The spectral gap from a supersymmetric partner

(a) On the line let W = −2e^(−x) − 1 + (1/4)e^x and H₋ = −d²/dx² + W² − W′. Bound the gap Δ above its ground state.
(b) As in (a), with W = −2e^(−x) − 1 + e^x.

Bounds are rounded outwards (lower ones down, upper ones up). Percentages come from the rounded numbers as printed.

(a) With Q = d/dx + W, H₋ = Q†Q annihilates the normalizable exp(−∫W). QQ† has the same spectrum without that zero, so Δ is the lowest level of H = QQ† = −d²/dx² + V, with V = W² + W′. Put y = e^(−x) > 0, so that y′ = −y and V = 4y² + 6y − 1/(4y) + 1/(16y²).

As H = H₋ + 2W′ and
  y(2W′ − 14/5) = 4y² − 14y/5 + 1/2 = 4(y − 7/20)² + 1/100 ≥ 0
the Bakry–Émery bound is Δ ≥ 14/5 = 2.8.

For real w(x), integrating ‖ψ′ + wψ‖² by parts gives H = A†A + U, with A = d/dx + w and U = V + w′ − w². As A†A ≥ 0, Δ ≥ inf U, and a number lies under U if the difference can be written with no negative term.

With w = ky + b + a/y, U = (4 − k²)y² + (−2bk − k + 6)y − 2ak − b² + (−2ab + a − 1/4)/y + (1/16 − a²)/y², and inf U is largest near a = 0.250, b = −0.606 and k = −2.00. For w = −2y − 1/2 + 1/(4y),
  w′ = 2y + 1/(4y) and w² = 4y² + 2y − 3/4 − 1/(4y) + 1/(16y²)
  U = 6y + 3/4 + 1/(4y)
  y(U − 51/16) = 6y² − 39y/16 + 1/4 = 6(y − 13/64)² + 5/2048 ≥ 0
so Δ ≥ 51/16 > 3.18.

No orthogonality is needed for an upper bound on the partner. Take ψ = φ = y³ e^(−10y), so that ψ′/φ = 10y − 3. Averaging over the normalized φ², ⟨yⁿ⁺¹⟩/⟨yⁿ⟩ = (n + 6)/20, so ⟨1/y²⟩ = 20, ⟨1/y⟩ = 4, ⟨y⟩ = 3/10 and ⟨y²⟩ = 21/200. Then
  kinetic = ⟨100y² − 60y + 9⟩ = 21/2 − 18 + 9 = 3/2
  potential = ⟨4y² + 6y − 1/(4y) + 1/(16y²)⟩ = 21/50 + 9/5 − 1 + 5/4 = 247/100
and Δ ≤ 3/2 + 247/100 = 397/100 = 3.97.

So 3.18 ≤ Δ ≤ 3.97, a gap of 22% of Δ itself. Numerically (uncertified) Δ ≈ 3.601. On the same scale the lower bounds 2.80 and 3.18 miss it by 22% and 12%, and the upper by 10%.

(b) Put y = e^(−x) > 0, so that y′ = −y and V = 4y² + 6y − 3 − 1/y + 1/y².

As H = H₋ + 2W′ and
  y(2W′ − 28/5) = 4y² − 28y/5 + 2 = 4(y − 7/10)² + 1/25 ≥ 0
the Bakry–Émery bound is Δ ≥ 28/5 = 5.6.

With w = ky + b + a/y, U = (4 − k²)y² + (−2bk − k + 6)y − 2ak − b² − 3 + (−2ab + a − 1)/y + (1 − a²)/y², and inf U is largest near a = 1.00, b = −0.746 and k = −2.00. For w = −2y − 2/3 + 1/y,
  w′ = 2y + 1/y and w² = 4y² + 8y/3 − 32/9 − 4/(3y) + 1/y²
  U = 16y/3 + 5/9 + 4/(3y)
  y(U − 53/9) = 16y²/3 − 16y/3 + 4/3 = (16/3)(y − 1/2)² ≥ 0
so Δ ≥ 53/9 > 5.88.

Take ψ = φ = y⁴ e^(−7y), so that ψ′/φ = 7y − 4. Averaging over the normalized φ², ⟨yⁿ⁺¹⟩/⟨yⁿ⟩ = (n + 8)/14, so ⟨1/y²⟩ = 14/3, ⟨1/y⟩ = 2, ⟨y⟩ = 4/7 and ⟨y²⟩ = 18/49. Then
  kinetic = ⟨49y² − 56y + 16⟩ = 18 − 32 + 16 = 2
  potential = ⟨4y² + 6y − 3 − 1/y + 1/y²⟩ = 72/49 + 24/7 − 3 − 2 + 14/3 = 671/147
and Δ ≤ 2 + 671/147 = 965/147 < 6.57.

So 5.88 ≤ Δ ≤ 6.57, a gap of 11% of Δ itself. Numerically (uncertified) Δ ≈ 6.341. On the same scale the lower bounds 5.60 and 5.88 miss it by 12% and 7.3%, and the upper by 3.6%.